Ground-state bootstrap of three planar rotors with gear-like coupling

The angles φⱼ have period 2π, and nⱼ = −i ∂/∂φⱼ has no cut-off. H = n₁² + n₂² + n₃² + V, with
  V = −3 cos(φ₁ + φ₃) − 2 cos 3φ₁ − 3 cos(2φ₁ + φ₂) − 2 cos 3φ₂ − 2 cos 3φ₃.
Bound the ground energy E₀ on both sides.

Bounds are rounded outwards (lower ones down, upper ones up). Gaps and growth factors come from the printed numbers.

The ground state is invariant under (φ₁, φ₂, φ₃) → (−φ₁, −φ₂, −φ₃). For an angle θ, write i[H, θ] = 2κm with [θ, m] = i, and V′ = i[m, V]. The stationarity of m sin tθ is the recursion 2κt⟨m cos tθ m⟩ = ⟨V′ sin tθ⟩ − ½κt³⟨cos tθ⟩. For instance, at t = 1:
  θ = 3φ₁: κ = 9, m = (1/3)n₁, V′ = sin(φ₁ + φ₃) + 2 sin 3φ₁ + 2 sin(2φ₁ + φ₂)
    ⟨m cos θ m⟩ = (2 + 2⟨cos(φ₁ − φ₂)⟩ − 9⟨cos 3φ₁⟩ + ⟨cos(2φ₁ − φ₃)⟩ − ⟨cos(4φ₁ + φ₃)⟩ − 2⟨cos 6φ₁⟩ − 2⟨cos(5φ₁ + φ₂)⟩)/36
  θ = 2φ₁ + φ₂: κ = 5, m = 0.4n₁ + 0.2n₂, V′ = 1.2 sin(φ₁ + φ₃) + 2.4 sin 3φ₁ + 3 sin(2φ₁ + φ₂) + 1.2 sin 3φ₂
    ⟨m cos θ m⟩ = 0.15 + 0.12⟨cos(φ₁ − φ₂)⟩ − 0.25⟨cos(2φ₁ + φ₂)⟩ + 0.06⟨cos(φ₁ + φ₂ − φ₃)⟩ + 0.06⟨cos(2φ₁ − 2φ₂)⟩ − 0.06⟨cos(3φ₁ + φ₂ + φ₃)⟩ − 0.12⟨cos(5φ₁ + φ₂)⟩ − 0.15⟨cos(4φ₁ + 2φ₂)⟩ − 0.06⟨cos(2φ₁ + 4φ₂)⟩
  θ = φ₁ + φ₃: κ = 2, m = 0.5n₁ + 0.5n₃, V′ = 3 sin(φ₁ + φ₃) + 3 sin 3φ₁ + 3 sin(2φ₁ + φ₂) + 3 sin 3φ₃
    ⟨m cos θ m⟩ = 0.375 − 0.25⟨cos(φ₁ + φ₃)⟩ + 0.375⟨cos(2φ₁ − φ₃)⟩ + 0.375⟨cos(φ₁ + φ₂ − φ₃)⟩ + 0.375⟨cos(φ₁ − 2φ₃)⟩ − 0.375⟨cos(2φ₁ + 2φ₃)⟩ − 0.375⟨cos(4φ₁ + φ₃)⟩ − 0.375⟨cos(3φ₁ + φ₂ + φ₃)⟩ − 0.375⟨cos(φ₁ + 4φ₃)⟩

For a real periodic F, H is the local energy ε = (H exp F)/exp F plus a positive form in the operators ∂ⱼ − ∂ⱼF. Take
  F = 0.33 cos(φ₁ + φ₃) + 0.2 cos 3φ₁ + 0.24 cos(2φ₁ + φ₂) + 0.2 cos 3φ₂ + 0.23 cos 3φ₃
  ∂₁F = −0.33 sin(φ₁ + φ₃) − 0.6 sin 3φ₁ − 0.48 sin(2φ₁ + φ₂)
  ∂₂F = −0.24 sin(2φ₁ + φ₂) − 0.6 sin 3φ₂
  ∂₃F = −0.33 sin(φ₁ + φ₃) − 0.69 sin 3φ₃
  ε = −0.85095 − 2.34 cos(φ₁ + φ₃) − 0.288 cos(φ₁ − φ₂) − 0.2 cos 3φ₁ − 1.8 cos(2φ₁ + φ₂) − 0.198 cos(2φ₁ − φ₃) − 0.1584 cos(φ₁ + φ₂ − φ₃) − 0.2277 cos(φ₁ − 2φ₃) − 0.2 cos 3φ₂ + 0.07 cos 3φ₃ + 0.1089 cos(2φ₁ + 2φ₃) − 0.144 cos(2φ₁ − 2φ₂) + 0.198 cos(4φ₁ + φ₃) + 0.1584 cos(3φ₁ + φ₂ + φ₃) + 0.2277 cos(φ₁ + 4φ₃) + 0.18 cos 6φ₁ + 0.288 cos(5φ₁ + φ₂) + 0.144 cos(4φ₁ + 2φ₂) + 0.144 cos(2φ₁ + 4φ₂) + 0.18 cos 6φ₂ + 0.23805 cos 6φ₃
A sum of squares proves ε ≥ −5.5, so E₀ ≥ −5.5.

At level L, an operator O combines products of up to L of V's exponentials, and of up to L − 1 with one nⱼ. Every state has ⟨O†O⟩ ≥ 0, and the ground state is stationary and has ⟨O†[H, O]⟩ ≥ 0 too. The least and greatest ⟨H⟩ that they allow bound E₀, by exactly checked semidefinite duals. The gap is from the lower bound to the best trial energy, relative to the energy gained from V, −E₀ ≈ 3.41.

L | operators | lower, from ⟨O†O⟩ alone | lower | upper | gap | seconds
1 | 14 | −5.10 | −4.38 | none | 0.29 | 0.1
2 | 94 | −3.51 | −3.466 | 3.93 | 0.017 | 77

Trial states give E₀ ≤ −3.22 (a product state) and E₀ ≤ −3.408 (all |nⱼ| ≤ 13). With constraints left out at level 2:

restriction | lower | distance from the best trial energy grows by
⟨O†[H, O]⟩ ≥ 0 only at level 1, stationarity kept | −3.491 | ×1.4
no product of two exponentials | −3.70 | ×5.0
no new operator uses 3φ₁ | −3.60 | ×3.3

The constraints bound other means too. The last two columns are uncertified.

mean of | certified at level 2, with ⟨H⟩ ≤ the trial energy | an optimum of ⟨O†O⟩ ≥ 0 at level 1 | product state
cos(2φ₁ + φ₂) | [0.559, 0.657] | 0.66 | 0.60
cos(φ₁ + φ₃) | [0.752, 0.817] | 0.80 | 0.79

The harmonic approximation min V + ½Σω, with min V ≈ −12 and ω ≈ 6, 6.48, 8.49, gives −1.515, which is provably too high.